Weighted clusters for the spin-1/2 Heisenberg model on a six-coordinated hexagonal net, J = (1, 1)

Spins 1/2 sit on an infinite six-coordinated hexagonal net. Its 3D cell has three sites (A1 to A3), and A2(−1,−1,0) is A2 shifted by (−1,−1,0) cells. Each cell's nine bonds form two symmetry classes:
class 1, J₁ = 1: A1–A2, A1–A2(−1,−1,0), A1–A3(0,0,1), A1–A3(−1,0,1), A2–A3, A2–A3(0,1,0) (making a connected net)
class 2, J₂ = 1: A1–A1(2,1,0), A2–A2(1,2,0), A3–A3(1,−1,0) (making chains)
H = Σ J Sᵢ·Sⱼ counts each bond once, with ħ = 1. Bound the ground-state energy per site, e.

Bounds are rounded outwards (lower ones down, upper ones up), and a tiny safety margin can shift even round values. Unless stated otherwise, gaps and percentages come from the printed numbers.

Let c₁, c₂ be the means of ⟨S·S⟩ over each class. Then e = 2c₁ + c₂. Adding angular momenta shows 4c₁ + 2c₂ ≥ −2 on a six-arm star (A1, A2, A3(0,0,1), A2(−1,−1,0), A3(−1,0,1), A1(2,1,0), A1(−2,−1,0)). Multiplying by 0.5 gives e ≥ −1.0000.

Any state bounds e from above. These repeat a unit along the given cell vectors, perhaps with commuting or disjoint gates on top, so that interval arithmetic can evaluate them on the infinite lattice.
optimized unit | repeated by | e ≤
twelve unentangled spins | (2,0,0) (1,0,−1) (0,2,0) | −0.5 + 10⁻⁶
twelve spins with 36 commuting gates exp(−iθSᶻSᶻ), one a bond, in local axes | (2,0,0) (1,0,−1) (0,2,0) | −0.6314
one 12-site cluster | (2,0,0) (0,2,0) (0,0,1) | −0.5707
one 12-site cluster joined by three 4-site gates | (2,0,0) (0,2,0) (0,0,1) | −0.6105

For Anderson's cluster bound, spread one cell's total couplings, 6 for c₁ and 3 for c₂, over the matching terms in a cluster, to make an operator W. Averaged over its symmetry copies, ⟨W⟩ = 3e in the ground state, so e ≥ λ/3 for its lowest eigenvalue λ. The weights can be tuned, and other terms added with weights that cancel over equivalent places, since neither changes that average. These are six of 46 clusters tried with tuned weights, each the best trade-off of bound and simplicity in its size range, except V, picked as a weaker contrast:
I, A1 with four of its six neighbours: A1, A2, A3(0,0,1), A3(−1,0,1), A1(−2,−1,0)
II, A1 with its six neighbours: A1, A1(2,1,0), A1(−2,−1,0), A2, A3(0,0,1), A2(−1,−1,0), A3(−1,0,1)
III, a pentagon with six of its 20 neighbours: A1, A2, A3(0,1,0), A2(0,1,0), A2(−1,−1,0), A3(−1,−1,0), A1(1,2,0), A2(1,2,0), A2(−1,−2,0), A3, A1(1,1,0)
IV, a pentagon with eight of its 20 neighbours: A1, A2, A3(0,1,0), A2(0,1,0), A2(−1,−1,0), A3(−1,−1,0), A1(1,2,0), A2(1,2,0), A2(−1,−2,0), A3, A1(1,1,0), A1(−1,−1,0), A3(0,2,0)
V, A1 with its six neighbours and six further sites: A1, A1(2,1,0), A1(−2,−1,0), A1(4,2,0), A1(−4,−2,0), A2, A3(0,0,1), A2(−1,−1,0), A3(−1,0,1), A1(1,0,0), A1(−1,0,0), A1(1,1,0), A1(−1,−1,0)
VI, A1 with its six neighbours and eight further sites: A1, A1(2,1,0), A1(−2,−1,0), A2, A3(0,0,1), A2(−1,−1,0), A3(−1,0,1), A1(1,0,0), A1(−1,0,0), A1(1,1,0), A1(−1,−1,0), A2(1,0,0), A2(−2,−1,0), A3(1,1,1), A3(−2,−1,1)

The table has certified lower bounds on e, with the number of free weights in brackets. The gap is from a row's best bound to the best trial state's energy, relative to that energy's magnitude, 0.6314.
cluster | sites | bonds by class | equal weights | tuned weights | added pair terms | added four-site terms | gap | seconds
I | 5 | 3+1 | −1.1432 | −1.1432 (2) | −1.1432 (3) | −1.1432 (4) | 81% | <0.1
II | 7 | 4+2 | −1.0001 | none free | none free | none free | 58% | <0.1
III | 11 | 10+3 | −1.0203 | −0.9541 (5) | −0.8769 (14) | −0.8739 (86) | 38% | 20
IV | 13 | 12+3 | −1.0107 | −0.9458 (6) | −0.8750 (22) | not run | 39% | 4
V | 13 | 8+6 | −1.1997 | −0.9564 (3) | −0.8791 (8) | not run | 39% | 1
VI | 15 | 16+4 | −1.0153 | −0.9342 (4) | −0.8619 (13) | not run | 37% | 10
On VI, tuned weights close 21% of the gap from −1.0153 and added pair terms 19%. The 11 sites of III beat the 13 of V by 0.0052.

Number the sites of VI from 1 to 15. Each row's terms share its weight evenly.
for | terms | equal weight | mean in a ground state of that W | tuned weight
c₁ | 1–4, 1–5, 1–6, 1–7 | 1.5 | −0.238 | 3.61
c₁ | 2–12, 2–14, 3–13, 3–15 | 1.5 | −0.389 | 0.75
c₁ | 4–10, 5–8, 6–11, 7–9 | 1.5 | −0.266 | 0.9
c₁ | 8–12, 9–13, 10–14, 11–15 | 1.5 | −0.267 | 0.74
c₂ | 1–2, 1–3 | 1.5 | −0.332 | 2.73
c₂ | 8–11, 9–10 | 1.5 | −0.539 | 0.27
Equal weights let c₁ be −0.389 on 2–12 but −0.238 on the equivalent 1–4. Tuning gives these two terms the weights 0.19 and 0.90, and both means become −0.279 in a mixture of the tuned W's lowest states. For total Sᶻ = 1/2, 3/2, 5/2, 7/2, 9/2, W's lowest levels are −2.8037, −2.8037, −2.7790, −2.5391, −2.2898, and no other sector goes below the least of them. With these rounded weights, interval Cholesky factorization proves W ≥ −2.8037, so e ≥ −0.9346. The table's −0.9342 comes from a separate certificate, with the weights tuned to seven decimals.

That optimum still tells apart operators that the lattice makes equivalent. Added terms equalize the sets (a), (b) and (c) in turn, each the best of up to four tried, using four of the nine further free weights.
set | added terms | mean just before its turn | weight
(a) | S·S on 1–8, 1–9, 1–10, 1–11 | 0.066 | −0.14
(a) | S·S on 2–8, 2–10, 3–9, 3–11 | −0.033 | −0.57
(a) | S·S on 4–6, 5–7 | 0.193 | 0.71
(b) | S·S on 4–7, 5–6 | 0.090 | 0.33
(b) | S·S on 4–14, 5–12, 6–15, 7–13 | −0.058 | −0.33
(c) | S·S on 4–12, 5–14, 6–13, 7–15 | 0.036 | −0.1
(c) | S·S on 8–10, 9–11 | 0.241 | 0.1
The six earlier weights are now 5.21, 0.42, 0.35, 0.02, 2.99, 0.01. With this rounding, W ≥ −2.6178, so e ≥ −0.8726, a gain of 0.062. With unrounded weights, the three steps bring 81%, 11% and 8% of the gain. The table's −0.8619 comes from a separate certificate, with all 13 free weights tuned to seven decimals.

The best lower bound is the table's entry for VI with added pair terms, whose certificate isn't printed. So −0.8619 ≤ e ≤ −0.6314, which is 0.1314 to 0.3619 below the unentangled state's −0.5. Diagonalizing 18 sites with periods (3,2,0) (1,0,1) (0,2,0) gives an uncertified −0.6767.
uncertified mean | optimum of cluster VI | best trial state | difference × coefficient in e
c₁ | −0.2587 | −0.1504 | 0.2166
c₂ | −0.3445 | −0.3307 | 0.0138
The last column adds up to 0.2304, which differs from cluster VI's gap of 0.2305 owing to rounding.

Retuning cluster IV, without added terms, at other values of J₂ gives these bounds, beside its uncertified means:
J₂ | e ≥ | c₁ | c₂
0.25 | −0.7446 | −0.36 | −0.10
0.5 | −0.7875 | −0.33 | −0.24
0.75 | −0.8587 | −0.31 | −0.32
1.25 | −1.0420 | −0.27 | −0.40
1.5 | −1.1440 | −0.26 | −0.42
2 | −1.3589 | −0.24 | −0.44
Used as a trial state at another J₂, the original ground state has energy e + (c₂)(J₂ − 1), which can't be below that row's bound. Since e ≤ −0.6314, J₂ = 2 gives c₂ ≥ (−1.3589 + 0.6314)/1 ≥ −0.728 and J₂ = 0.25 gives c₂ ≤ (−0.7446 + 0.6314)/(−0.75) ≤ 0.151.